Weighted clusters for the spin-1/2 Heisenberg model in a field on the three-dimensional Lieb lattice, h = 0.6

Spins 1/2 sit on the infinite three-dimensional Lieb lattice (a simple cubic lattice with an extra site on every bond). Its 3D cell has four sites (A, B1 to B3), and B1(0,1,0) is B1 shifted by (0,1,0) cells. Each cell's six bonds are equivalent, with J = 1: A–B1, A–B1(0,1,0), A–B2, A–B2(0,0,1), A–B3, A–B3(−1,0,0).
H = Σ J Sᵢ·Sⱼ − h Σ Sᶻᵢ counts each bond once, with h = 0.6 and ħ = 1. Bound the ground-state energy per site, e.

Bounds are rounded outwards (lower ones down, upper ones up), and the levels in the term-by-term sum down; a tiny safety margin can shift even round values. Unless stated otherwise, gaps and percentages come from the printed numbers.

Let c be the mean of ⟨S·S⟩ over the bonds and m(A), m(B) those of ⟨Sᶻ⟩ over each letter's sites. Then e = 1.5 c − 0.15 m(A) − 0.45 m(B). Let each bond take the field 0.1 |J| from an A site and 0.3 |J| from a B site. One bond splits by its total Sᶻ, with levels −0.25 ± √0.26, 0.05, 0.45. Term by term, e ≥ −(3/2) × 0.76 = −1.1400.

Any state bounds e from above. These repeat a unit along the given cell vectors, perhaps with commuting or disjoint gates on top, so that interval arithmetic can evaluate them on the infinite lattice.
optimized unit | repeated by | e ≤
four unentangled spins | (1,0,0) (0,1,0) (0,0,1) | −0.525 + 10⁻⁶
four spins with 6 commuting gates exp(−iθSᶻSᶻ), one a bond, in local axes | (1,0,0) (0,1,0) (0,0,1) | −0.6289
one 16-site cluster | (1,1,1) (1,1,−1) (1,−1,1) | −0.6017
one 16-site cluster joined by four 4-site gates | (1,1,1) (1,1,−1) (1,−1,1) | −0.6350

For Anderson's cluster bound, spread one cell's total couplings, 6 for c, −0.6 for m(A) and −1.8 for m(B), over the matching terms in a cluster, to make an operator W. Averaged over its symmetry copies, ⟨W⟩ = 4e in the ground state, so e ≥ λ/4 for its lowest eigenvalue λ. The weights can be tuned, and other terms added with weights that cancel over equivalent places, since neither changes that average. These are six of 35 clusters tried with tuned weights, each the best trade-off of bound and simplicity in its size range, except IV, picked as a weaker contrast:
I, A with four of its six neighbours: A, B2, B3, B2(0,0,1), B3(−1,0,0)
II, A with its six neighbours: A, B1, B2, B3, B1(0,1,0), B2(0,0,1), B3(−1,0,0)
III, A with its six neighbours and two further sites: A, B1, B1(0,1,0), A(0,−1,0), A(0,1,0), B2, B3, B2(0,0,1), B3(−1,0,0)
IV, a bond with two of its six neighbours and five further sites: A, B1, A(0,−1,0), B1(0,1,0), A(0,1,0), B1(0,−1,0), A(0,−2,0), B1(0,2,0), A(0,2,0)
V, A with its six neighbours and five further sites: A, B1, B1(0,1,0), A(0,−1,0), B2, B3, B2(0,0,1), B3(−1,0,0), A(1,0,0), A(−1,0,0), A(0,0,1), A(0,0,−1)
VI, A with its six neighbours and six further sites: A, B1, B2, B3, B1(0,1,0), B2(0,0,1), B3(−1,0,0), A(1,0,0), A(−1,0,0), A(0,1,0), A(0,−1,0), A(0,0,1), A(0,0,−1)

The table has certified lower bounds on e, with the number of free weights in brackets. The gap is from a row's best bound to the best trial state's energy, relative to that energy's magnitude, 0.6350.
cluster | sites | bonds | equal weights | tuned weights | added pair terms | added three-site terms | gap | seconds
I | 5 | 4 | −0.7203 | none free | none free | none free | 13% | <0.1
II | 7 | 6 | −0.6616 | none free | none free | none free | 4.2% | 0.2
III | 9 | 8 | −0.7255 | −0.6472 (4) | −0.6450 (12) | −0.6449 (27) | 1.6% | 2
IV | 9 | 8 | −0.7627 | −0.7465 (6) | −0.7460 (24) | −0.7459 (91) | 17% | 2
V | 12 | 11 | −0.7436 | −0.6412 (8) | −0.6396 (34) | −0.6395 (161) | 0.71% | 22
VI | 13 | 12 | −0.7418 | −0.6397 (2) | −0.6395 (4) | not run | 0.71% | 4
On V, tuned weights close 94% of the gap from −0.7436, added pair terms 1.5% and added three-site terms 0.092%. The 7 sites of II beat the 9 of IV by 0.0843.

Number the sites of V from 1 to 12. Each row's terms share its weight evenly.
for | terms | equal weight | mean in a ground state of that W | tuned weight
c | 1–2 | 6/11 | −0.245 | 0.88
c | 1–3 | 6/11 | −0.415 | 0.71
c | 1–5, 1–6, 1–7, 1–8 | 24/11 | −0.245 | 3.5
c | 2–4 | 6/11 | −0.627 | 0.18
c | 5–12, 6–9, 7–11, 8–10 | 24/11 | −0.627 | 0.73
m(A) | 1 | −0.1 | −0.340 | −0.17
m(A) | 4 | −0.1 | −0.300 | −0.09
m(A) | 9, 10, 11, 12 | −0.4 | −0.300 | −0.34
m(B) | 2 | −0.3 | 0.283 | −0.37
m(B) | 3 | −0.3 | 0.427 | 0.04
m(B) | 5, 6, 7, 8 | −1.2 | 0.283 | −1.47
Equal weights let c be −0.627 on 5–12 but −0.245 on the equivalent 1–5. Tuning gives these two terms the weights 0.18 and 0.88, and both means become −0.329 in a mixture of the tuned W's lowest states. For total Sᶻ = −1, 0, 1, 2, 3, W's lowest levels are −2.3536, −2.5647, −2.5653, −2.5588, −2.5447, and no other sector goes below the least of them. With these rounded weights, interval Cholesky factorization proves W ≥ −2.5654, so e ≥ −0.6414. The table's −0.6412 comes from a separate certificate, with the weights tuned to seven decimals.

That optimum still tells apart operators that the lattice makes equivalent. Added terms equalize the sets (a) and (b) in turn, each the best of up to four tried, using four of the 26 further free weights.
set | added terms | mean just before its turn | weight
(a) | SˣSˣ + SʸSʸ on 2–9, 2–10, 2–11, 2–12 | −0.054 | 0.03
(a) | SˣSˣ + SʸSʸ on 3–9, 3–10, 3–11, 3–12 | −0.090 | −0.13
(a) | SˣSˣ + SʸSʸ on 4–5, 4–6, 4–7, 4–8 | −0.054 | 0.03
(a) | SˣSˣ + SʸSʸ on 5–9, 5–10, 6–11, 6–12, 7–9, 7–10, 8–11, 8–12 | −0.054 | 0.07
(b) | SˣSˣ + SʸSʸ on 3–4 | −0.147 | −0.03
(b) | SˣSˣ + SʸSʸ on 5–11, 6–10, 7–12, 8–9 | −0.051 | 0.03
The eleven earlier weights are now 0.87, 0.67, 3.49, 0.19, 0.78, −0.15, −0.09, −0.36, −0.41, 0.24, −1.63. With this rounding, W ≥ −2.5598, so e ≥ −0.6400, a gain of 0.0014. With unrounded weights, the two steps bring 57% and 43% of the gain. The table's −0.6396 comes from a separate certificate, with all 34 free weights tuned to seven decimals.

The best lower bound is the table's entry for V with added three-site terms, whose certificate isn't printed. So −0.6395 ≤ e ≤ −0.6350, which is 0.1100 to 0.1145 below the unentangled state's −0.525. Diagonalizing 16 sites with periods (1,0,1) (1,0,−1) (0,2,0) gives an uncertified −0.6429, which the lower bound rules out for the infinite lattice.
uncertified mean | optimum of cluster V | best trial state | difference × coefficient in e
c | −0.3273 | −0.3233 | 0.0060
m(A) | −0.3575 | −0.3819 | 0.0037
m(B) | 0.4489 | 0.4606 | −0.0053
The last column adds up to 0.0044, which differs from cluster V's gap of 0.0045 owing to rounding.

Retuning cluster V, without added terms, at other values of h gives these bounds, beside its uncertified means:
h | e ≥ | c | m(A) | m(B)
0 | −0.5001 | −0.33 | 0.001 | −0.001
0.2 | −0.5436 | −0.33 | −0.33 | 0.43
0.4 | −0.5920 | −0.33 | −0.35 | 0.44
0.8 | −0.6908 | −0.33 | −0.35 | 0.45
1 | −0.7404 | −0.33 | −0.36 | 0.45
1.4 | −0.8401 | −0.33 | −0.36 | 0.45
Used as a trial state at another h, the original ground state has energy e + (−0.25 m(A) − 0.75 m(B))(h − 0.6), which can't be below that row's bound. Since e ≤ −0.6350, h = 1.4 gives 0.25 m(A) + 0.75 m(B) ≤ (−0.8401 + 0.6350)/(−0.8) ≤ 0.257 and h = 0.2 gives 0.25 m(A) + 0.75 m(B) ≥ (−0.5436 + 0.6350)/0.4 ≥ 0.228.